Frustrating spins 1 on a 9-site fragment of the simple cubic lattice

All 9 sites have spin s = 1. H = Σ J Sᵢ·Sⱼ over 13 bonds:
J = 3 on 1–2, 2–3, 2–4, 2–6
J = −1 on 4–5, 5–9, 6–7, 7–9, 8–9
J = x on 3–5, 3–7, 4–8, 6–8
As x rises from 0, bound the first point x* at which the ground state's total spin changes.

Bounds are rounded outwards (lower ones down, upper ones up), and the intercepts and slopes of the states' lines are rounded up. Percentages come from the printed bounds.

Write H = A + xB. For x ≤ 0, Lieb–Mattis applies to the sublattices {1,3…9} and {2}, of spins 8×1 = 8 and 1, so S = 7. Let E be the lowest energy with S = 7, and F that of the other 9 sectors. Certified diagonalization (0.6 s) gives, at x = 0:
S | multiplets | energy ≥ | slope ⟨B⟩ ≤
3 | 672 | −17.361 | −2.989
4 | 468 | −18.051 | −1.770
5 | 258 | −18.723 | −0.331
6 | 111 | −19.333 | 1.516
7 | 36 | −19.892 | 3.783
8 | 8 | −7.912 | 3.821
9 | 1 | 6.999 | 4.001
The 3 sectors left out have energy ≥ −16.748.

Split B into solvable pieces, with S(…) summing spins:
  S₃·S(5,7) ≥ −1×(2 + 1) = −3
  S₈·S(4,6) ≥ −1×(2 + 1) = −3
So B ≥ −3 − 3 = −6. By Weyl, F ≥ −19.333 − 6x while E's state at x = 0 gives E ≤ −19.891 + 3.783x, so x* ≥ 0.558/9.783 ≥ 0.0570.

E and F are concave, so they lie above their chords and below their states' lines ⟨A⟩ + x⟨B⟩. The spin holds while one of E's lines is under F's chords, and has changed once one of F's lines is under E's chords. A coarse scan first finds the spin changed at x = 0.5, so start there.
x = 0.5: E ≥ −18.015 with line −19.876 + 3.725x, and F ≥ −19.24 (S = 4) with line −17.782 − 2.914x.
  −19.891 + 3.783x minus F's chord is −0.558 at 0 and 1.2405 at 0.5, so x* ≥ 0.5×0.558/1.7985 ≥ 0.155.
  S = 6's line from x = 0, −19.332 + 1.516x, minus E's chord is 0.56 at 0 and −0.559 at 0.5, so x* ≤ 0.5×0.56/1.119 ≤ 0.251.
x = 0.2: E ≥ −19.138 with line −19.889 + 3.762x, and F ≥ −19.052 (S = 6) with line −19.311 + 1.299x.
  [0, 0.2] is safe: at worst, at 0.2, −19.136 < −19.052.
  −19.889 + 3.762x minus F's chord is −0.0846 at 0.2 and 1.232 at 0.5, so x* ≥ 0.2 + 0.3×0.0846/1.3166 ≥ 0.219.
  −19.311 + 1.299x minus E's chord is 0.0868 at 0.2 and −0.6465 at 0.5, so x* ≤ 0.2 + 0.3×0.0868/0.7333 ≤ 0.236.
x = 0.24: E ≥ −18.9871 with line −19.8888 + 3.7575x, and F ≥ −19.0006 (S = 6) with line −19.3031 + 1.2612x.
  −19.8888 + 3.7575x minus F's chord is −0.0853 at 0.2 and 0.0136 at 0.24, so x* ≥ 0.2 + 0.04×0.0853/0.0989 ≥ 0.2344.
  −19.3031 + 1.2612x minus E's chord is 0.08714 at 0.2 and −0.013312 at 0.24, so x* ≤ 0.2 + 0.04×0.08714/0.100452 ≤ 0.2347.

So 0.2344 ≤ x* ≤ 0.2347. The width is 0.13% of the lower end, and Weyl's bound reached 24% of that end. To first order in x, S = 6 would cross at (−19.333 + 19.892)/(3.783 − 1.516) ≈ 0.247. Classical spins start to cant near 0.227. Further diagonalization finds a ground state with S = 6 at x = 0.236; S = 4 at x = 0.5; S = 2 at x = 1; S = 1 at x = 1.5, 2, 3, 5 and 10.